Proving Temple's hypothesis for ¹Σg⁺, ³Σu⁺ and ¹Σu⁺ in Li₂He₂⁸⁺ (line with spacings R, 2R and R, R = 1 bohr)

Two electrons move in the continuum around fixed nuclei: Li(1), He(1), He(2) and Li(2) lie on a line in that order, with spacings R, 2R and R, where R = 1. In atomic units Ĥ = h₁ + h₂ + 1/r₁₂, with h = −∇²/2 − 3/r_Li(1) − 2/r_He(1) − 2/r_He(2) − 3/r_Li(2). Energies omit the nuclear repulsion, 2·6/1 + 4/2 + 2·6/3 + 9/4 = 20.25. The point group is D∞h, of whose rotations about the z axis only multiples of 45° are used to sort the states. In each of the sectors ¹Σg⁺ (totally symmetric), ³Σu⁺ (transforming like z) and ¹Σu⁺, the levels are E₀ ≤ E₁ ≤ …, with each multiplet counted once. How much repulsion must a bound on E₁ keep for Temple's inequality to bound E₀?

Bounds are rounded outwards (lower ones and ρ down, upper ones up). Gaps and widths come from the printed numbers, and the gaps are rounded up.

For a normalized ψ of K symmetrized correlated Gaussians, λ = ⟨Ĥ⟩ is an upper bound and r = (Ĥ − λ)ψ is the residual. If λ < ρ ≤ E₁, then (Ĥ − E₀)(Ĥ − ρ) ≥ 0, which gives Temple's E₀ ≥ λ − ‖r‖²/(ρ − λ). Even with half its kinetic energy, h is certified to stay above −16.6. So with T the electrons' kinetic energy and any s > 0, Ĥ + c ≥ (T + s)/2 for c = 33.2 + s/2. Dividing the product by Ĥ + c discounts the residual's short wavelengths, and gives the weighted bound E₀ ≥ λ − μ(ρ + c)/(ρ − λ) for a certified μ ≥ 2⟨r|(T + s)⁻¹|r⟩. Both norms are rounded up far enough to cover the rounding of λ.

The states of h below −2.44 are counted by the eigenvalues above 1 of its Birman–Schwinger kernel. Expanding that in 2024 Sturmians, with a bound on the rest, shows that eigenvalue number 24 is at most 0.969, so there are only 23: 5×σg + 4×σu + 3×πu + 2×πg + δg + δu. Gaussian orbitals |i⟩ approximate those, and πg + σg + πu more allow for correlation. Bounds on their residuals prove h ≥ Σ eᵢ|i⟩⟨i| − 2.44(1 − P), where P projects on all 28. These are the main ones used below, with their radius about the centre of charge, their mean inverse distance from each kind of centre (which shows where they sit) and their e:

orbital | √⟨r²⟩ | ⟨1/r_Li(1)⟩ | ⟨1/r_He(1)⟩ | e
1σg | 1.87 | 1.46 | 0.86 | −8.171
1σu | 1.89 | 1.48 | 0.85 | −8.158
2σg | 1.40 | 0.84 | 1.19 | −6.176
2σu | 1.51 | 0.90 | 1.30 | −5.839
3σg | 1.8 | 0.56 | 0.82 | −3.863
3σu | 2.6 | 0.56 | 0.50 | −3.421
4σg | 2.0 | 0.60 | 0.63 | −3.340
5σg | 2.8 | 0.54 | 0.47 | −2.985

Without repulsion a configuration has its bare energy, the sum of its e. A state with an electron outside P is only known to lie above −8.171 − 2.44 = −10.611, a ceiling on every bound from these orbitals. Bazley's projection restores part of the repulsion: by Cauchy–Schwarz, 1/r₁₂ is at least the operator that is (Q r₁₂ Q)⁻¹ on a set Q of configurations and 0 elsewhere, so that replacement lowers every level. A bound is set either by an eigenvalue of the matrix inside Q or by something left outside. Q starts from the lowest two configurations. Each later step adds the lowest one outside if that holds the bound down, and otherwise the one that gains most at that step. The first few give a certificate: with their bare energies D on a diagonal and a rounded matrix M ≥ Q r₁₂ Q, completing squares in D + M⁻¹ − x leaves as many negative ones as there are eigenvalues below x. That is done with the exact M⁻¹ and shown rounded, without terms under 0.0005, and rounding M and x can leave it a little below the table's row for the same configurations. The conclusions use each table's last row, and not these short certificates. Each table also shows how far below λ the two bounds on E₀ fall with that ρ, rounded up.

¹Σg⁺ has 6·7/2 (σg⊗σg) + 4·5/2 (σu⊗σu) + 4·5/2 (πu⊗πu) + 3·4/2 (πg⊗πg) + 1·2/2 (δg⊗δg) + 1·2/2 (δu⊗δu) = 49 configurations. With K = 256 (89 s), λ = −16.0401960, ‖r‖² = 0.311, s = 10, c = 38.2 and μ = 1.35×10⁻⁶.

added to Q | its bare energy | ρ set by | ρ | ρ − λ | Temple gap | weighted gap
nothing |  | (1σu)² | −16.316 | −0.2758040 | no bound | no bound
(1σg)² | −8.171 − 8.171 = −16.342 | Q's matrix | −15.887 | 0.1531960 | 2.04 | 0.0001967
(1σu)² | −8.158 − 8.158 = −16.316 | Q's matrix | −15.079 | 0.9611960 | 0.324 | 0.0000325
1σg 2σg | −8.171 − 6.176 = −14.347 | Q's matrix | −15.067 | 0.9731960 | 0.320 | 0.0000321
1σu 2σu | −8.158 − 5.839 = −13.997 | Q's matrix | −15.057 | 0.9831960 | 0.317 | 0.0000318
1σu 3σu | −8.158 − 3.421 = −11.579 | Q's matrix | −15.047 | 0.9931960 | 0.314 | 0.0000315
(2σg)² | −6.176 − 6.176 = −12.352 | Q's matrix | −15.038 | 1.0021960 | 0.311 | 0.0000313
all 49 |  | Q's matrix | −14.960 | 1.0801960 | 0.288 | 0.0000291

In this order it takes one configuration to lift ρ above λ. For the first three, with x = −15.069:

rows of M | rows of M⁻¹, to four decimals | diagonal of D + M⁻¹ − x
2.195  −1.400  0.189 | 0.7669  0.4918  0.0279 | −0.5061
−1.400  2.206  −0.407 | 0.4918  0.7866  0.1146 | −0.4604
0.189  −0.407  1.983 | 0.0279  0.1146  0.5251 | 1.2471

The quadratic form is about 1.247(v₃ + 0.022v₁ + 0.092v₂)² − 0.507(v₁ − 0.965v₂)² + 0.0014v₂². Outside Q nothing is below 1σu 2σu at −13.997, so E₁ ≥ −15.069, against the table's −15.067.

³Σu⁺ has 6·4 (σg⊗σu) + 4·3 (πu⊗πg) + 1·1 (δg⊗δu) = 37 configurations. With K = 256 (93 s), λ = −16.0400531, ‖r‖² = 0.311, s = 10, c = 38.2 and μ = 1.08×10⁻⁶.

added to Q | its bare energy | ρ set by | ρ | ρ − λ | Temple gap | weighted gap
nothing |  | 1σu 2σg | −14.334 | 1.7060531 | 0.183 | 0.0000152
1σg 1σu | −8.171 − 8.158 = −16.329 | 1σu 2σg | −14.334 | 1.7060531 | 0.183 | 0.0000152
1σu 2σg | −8.158 − 6.176 = −14.334 | 1σg 2σu | −14.010 | 2.0300531 | 0.154 | 0.0000129
1σg 2σu | −8.171 − 5.839 = −14.010 | Q's matrix | −13.884 | 2.1560531 | 0.145 | 0.0000122
2σg 2σu | −6.176 − 5.839 = −12.015 | Q's matrix | −13.872 | 2.1680531 | 0.144 | 0.0000122
1σu 4σg | −8.158 − 3.340 = −11.498 | Q's matrix | −13.871 | 2.1690531 | 0.144 | 0.0000122
1σu 5σg | −8.158 − 2.985 = −11.143 | Q's matrix | −13.870 | 2.1700531 | 0.144 | 0.0000122
all 37 |  | Q's matrix | −13.866 | 2.1740531 | 0.144 | 0.0000121

Dropping the repulsion already gives ρ > λ. For the first three, with x = −13.886:

rows of M | rows of M⁻¹, to four decimals | diagonal of D + M⁻¹ − x
3.61  −0.42  0.37 | 0.2852  0.0426  −0.0317 | −2.1578
−0.42  2.17  −0.86 | 0.0426  0.5531  0.2119 | 0.1051
0.37  −0.86  2.17 | −0.0317  0.2119  0.5502 | 0.4262

The quadratic form is about −2.158(v₁ − 0.020v₂ + 0.015v₃)² + 0.427(v₃ + 0.495v₂)² + 0.0013v₂². Outside Q nothing is below 1σu 3σg at −12.021, so E₁ ≥ −13.886, against the table's −13.884.

¹Σu⁺ has 6·4 (σg⊗σu) + 4·3 (πu⊗πg) + 1·1 (δg⊗δu) = 37 configurations. With K = 256 (92 s), λ = −14.788299, ‖r‖² = 0.342, s = 10, c = 38.2 and μ = 5.28×10⁻⁶.

added to Q | its bare energy | ρ set by | ρ | ρ − λ | Temple gap | weighted gap
nothing |  | 1σu 2σg | −14.334 | 0.454299 | 0.753 | 0.000278
1σg 1σu | −8.171 − 8.158 = −16.329 | 1σu 2σg | −14.334 | 0.454299 | 0.753 | 0.000278
1σu 2σg | −8.158 − 6.176 = −14.334 | 1σg 2σu | −14.010 | 0.778299 | 0.440 | 0.000165
1σg 2σu | −8.171 − 5.839 = −14.010 | Q's matrix | −13.867 | 0.921299 | 0.372 | 0.000140
1σu 5σg | −8.158 − 2.985 = −11.143 | Q's matrix | −13.866 | 0.922299 | 0.371 | 0.000140
1σu 3σg | −8.158 − 3.863 = −12.021 | Q's matrix | −13.865 | 0.923299 | 0.371 | 0.000140
1σu 4σg | −8.158 − 3.340 = −11.498 | Q's matrix | −13.864 | 0.924299 | 0.371 | 0.000140
all 37 |  | Q's matrix | −13.861 | 0.927299 | 0.369 | 0.000139

Dropping the repulsion already gives ρ > λ. For the first three, with x = −13.868:

rows of M | rows of M⁻¹, to four decimals | diagonal of D + M⁻¹ − x
0.801  −0.158  −0.084 | 1.2985  0.1773  0.1442 | −1.1625
−0.158  1.983  −1.015 | 0.1773  0.7050  0.3645 | 0.2390
−0.084  −1.015  2.004 | 0.1442  0.3645  0.6897 | 0.5477

The quadratic form is about −1.162(v₁ − 0.153v₂ − 0.124v₃)² + 0.566(v₃ + 0.683v₂)² + 0.0019v₂². Outside Q nothing is below 1σu 3σg at −12.021, so E₁ ≥ −13.868, against the table's −13.867.

Below, E₀ is enclosed by λ and the smallest gap. Separate Ritz calculations bound E₁ from above. The width of E₀'s enclosure is given relative to the ionization energy (the ion's ground energy, from a separate trial function, less this level's upper bound: −8.169 + 16.040 = 7.871 for ¹Σg⁺, −8.169 + 16.040 = 7.871 for ³Σu⁺, −8.169 + 14.788 = 6.619 for ¹Σu⁺).

sector | leading configurations of E₀ → E₁ (uncertified) | E₀ | width | E₁ | E₁ − E₀
¹Σg⁺ | (1σg)² (51%) → (1σu)² (48%) | [−16.0402251, −16.0401960] | 0.00037% | [−14.96, −14.758] | [1.080, 1.283]
³Σu⁺ | 1σg 1σu (over 99%) → 1σu 2σg (78%) | [−16.0400652, −16.0400531] | 0.00015% | [−13.866, −13.857] | [2.174, 2.184]
¹Σu⁺ | 1σg 1σu (94%) → 1σu 2σg (63%) | [−14.788438, −14.788299] | 0.0021% | [−13.861, −13.845] | [0.927, 0.944]

The lowest triplet is ³Σu⁺, as the same methods give ³Σg⁺ ≥ −13.892, ³Πu ≥ −12.058, ³Πg ≥ −12.047 and at least −10.736 in every other sector.